A particle in a polyomino of 21 squares

· A B C D E F
G H I J K L M
N O P Q · R ·
S T U · · · ·

A to U are unit squares. Bound the lowest eigenvalue λ of the continuum −∇² in the lettered region, with ψ = 0 on its walls. Where is the coarse lower bound's slack?

Bounds are rounded outwards (lower ones down, upper ones up). Gaps come from the printed bounds.

Enlarging the region lowers λ, so the enclosing 7×4 box gives λ ≥ π²(1/49 + 1/16) ≥ 0.8182. Rounding it into a disc of the same area 21 also lowers it (Faber–Krahn), so λ ≥ 2.4048²π/21 ≥ 0.8651. Along a wall-to-wall chord of length ℓ, the kinetic energy is at least π²/ℓ² per unit probability. Summed over the axis-parallel chords through a point, 1/ℓ² is 1/49 + 1/16 = 65/784 in H and I; 1/36 + 1/16 = 13/144 in A and B; 1/16 + 1/16 = 1/8 in O and P; 1/49 + 1/9 = 58/441 in G, J and L; 1/36 + 1/9 = 5/36 in C and E; 1/16 + 1/9 = 25/144 in N, Q, T and U; and no less in D, F, K, M, R and S. So λ ≥ 65π²/784 ≥ 0.8182.

The inscribed 3×3 rectangle ABCHIJOPQ gives λ ≤ 2π²/9 ≤ 2.194. A better trial state mixes the normalized ground states of four rectangles, each extended by zero: u₁ on ABCHIJOPQ (3×3, level 2.194), u₂ on GHINOPSTU (3×3, level 2.194), u₃ on ABCDEFHIJKLM (6×2, level 2.742) and u₄ on ABHIOPTU (2×4, level 3.085). Where they overlap, (∫uᵢuⱼ, ∫∇uᵢ·∇uⱼ) is (0.370, 0.0771) for u₁u₂; (0.486, 0.667) for u₁u₃; (0.723, 1.23) for u₁u₄ and u₂u₄; (0.0484, −0.195) for u₂u₃; (0.215, 0.191) for u₃u₄. These are rounded to the safe side, and ψ = 10u₁ + 10u₂ + 3u₃ − u₄ has ∫ψ² ≥ 285.854 and ∫|∇ψ|² ≤ 459.957, so λ ≤ 1.610.

Hersch's method gives each shared edge its own number p, and adds p∫ψ² over that edge to the energy on one side and −p∫ψ² on the other, which changes nothing in total. Each square then separates into intervals with these Robin coefficients at their ends (∞ at walls), and λ is at least the lowest square's level. The table gives each interval's two coefficients and its ground state, with rounded constants and coordinates measured within the square, and adds up the exact levels, each rounded down.

square | x ends: ground state | y ends: ground state | level ≥
A | (∞, −0.28): sin(1.37x) | (−1.17, ∞): sinh(0.726(1−y)) | 1.874 − 0.528 = 1.346
B | (0.28, 0.29): cos(0.737x − 0.36) | (−0.72, ∞): sin(0.891(1−y)) | 0.543 + 0.794 = 1.337
C | (−0.29, 0.66): sin(0.399(1−x) + 0.54) | (−0.57, ∞): sin(1.09(1−y)) | 0.158 + 1.184 = 1.342
D | (−0.66, 1.05): sinh(0.518(1−x) + 0.54) | (−0.39, ∞): sin(1.27(1−y)) | −0.269 + 1.622 = 1.353
E | (−1.05, 1.17): sinh(1.03(1−x) + 1.4) | (−0.03, ∞): sin(1.55(1−y)) | −1.069 + 2.407 = 1.338
F | (−1.17, ∞): sinh(0.726(1−x)) | (−0.28, ∞): sin(1.37(1−y)) | −0.528 + 1.874 = 1.346
G | (∞, −1.25): sinh(0.888x) | (−0.16, ∞): sin(1.46(1−y)) | −0.789 + 2.136 = 1.347
H | (1.25, −0.2): sin(0.766x + 0.55) | (−0.06, 1.17): cos(0.865y + 0.069) | 0.586 + 0.748 = 1.334
I | (0.2, 0.42): cos(0.761x − 0.26) | (0.16, 0.72): cos(0.872y − 0.18) | 0.579 + 0.760 = 1.339
J | (−0.42, 1.3): sin(0.507(1−x) + 0.37) | (0.62, 0.57): cos(1.04y − 0.54) | 0.257 + 1.080 = 1.337
K | (−1.3, 0.66): cosh(1.36(1−x) + 0.53) | (∞, 0.39): sin(1.79y) | −1.852 + 3.189 = 1.337
L | (−0.66, 1.5): sinh(0.343(1−x) + 0.23) | (2.93, 0.03): sin(1.21y + 0.39) | −0.118 + 1.452 = 1.334
M | (−1.5, ∞): sinh(1.29(1−x)) | (∞, 0.28): sin(1.73y) | −1.659 + 2.996 = 1.337
N | (∞, −0.81): sin(0.741x) | (0.76, 0.16): cos(0.887y − 0.71) | 0.548 + 0.786 = 1.334
O | (0.81, 0.01): cos(0.803x − 0.79) | (0.79, 0.06): cos(0.832y − 0.76) | 0.644 + 0.691 = 1.335
P | (−0.01, 0.9): cos(0.820x + 0.012) | (1.28, −0.16): sin(0.811y + 0.56) | 0.672 + 0.658 = 1.330
Q | (−0.9, ∞): sin(0.542(1−x)) | (∞, −0.62): sin(1.03y) | 0.294 + 1.057 = 1.351
R | (∞, ∞): sin(πx) | (∞, −2.93): sinh(2.91y) | 9.869 − 8.485 = 1.384
S | (∞, −0.77): sin(0.812x) | (∞, −0.76): sin(0.828y) | 0.659 + 0.686 = 1.345
T | (0.77, 0.11): cos(0.859x − 0.73) | (∞, −0.79): sin(0.777y) | 0.737 + 0.604 = 1.341
U | (−0.11, ∞): sin(1.50(1−x)) | (∞, −1.28): sinh(0.943y) | 2.242 − 0.889 = 1.353

Hence λ ≥ 1.330, set by P. Subdividing tightens this. Each row below uses the optimal p on its grid for the lower bound, and Rayleigh–Ritz with piecewise biquadratic functions for the upper one. Graded parts grow as 1:3:5:… from both ends.

parts per side | numbers p | functions | lower | upper | gap/upper | time
1 | 30 | 61 | 1.337 | 1.440 | 7.2% | 9 ms
2 equal | 144 | 289 | 1.380 | 1.430 | 3.5% | 20 ms
4 equal | 624 | 1249 | 1.403 | 1.427 | 1.7% | 70 ms
8 equal | 2592 | 5185 | 1.4149 | 1.4247 | 0.69% | 0.2 s
8 graded | 2592 | 5185 | 1.4183 | 1.4239 | 0.39% | 0.2 s
16 graded | 10560 | 21121 | 1.4221 | 1.4238 | 0.12% | 1.3 s

The certificate's 1.330 closes 83% of the gap between Faber–Krahn's 0.8651 and the upper bound 1.4238.

With undivided squares, the best p makes all 21 levels equal, and their Lagrange multipliers act as probabilities. On the best trial state the 21 inequalities have a total slack of 1.4238 − 1.337 ≈ 0.087. The shares, uncertified, are:

square | multiplier | trial probability | slack
I | 19.8% | 20.6% | 2.8%
O | 15.4% | 16.2% | 1.4%
P | 14.9% | 14.7% | 29.1%
H | 13.4% | 13.9% | 23.7%
J | 9.5% | 8.4% | 20.0%
B | 5.0% | 5.1% | 0.2%
T | 3.5% | 3.5% | 0.3%
N | 3.4% | 3.4% | 0.2%
C | 3.1% | 3.0% | 0.6%
Q | 2.9% | 2.7% | 7.5%
A | 2.0% | 2.1% | 3.4%
U | 1.9% | 1.8% | 3.9%
G | 1.7% | 1.8% | 3.4%
K | 1.3% | 1.0% | 2.7%
S | 0.8% | 0.9% | <0.1%
D | 1.0% | 0.7% | 0.2%
L | 0.2% | 0.1% | 0.5%
the other four together | 0.2% | 0.1% | 0.1%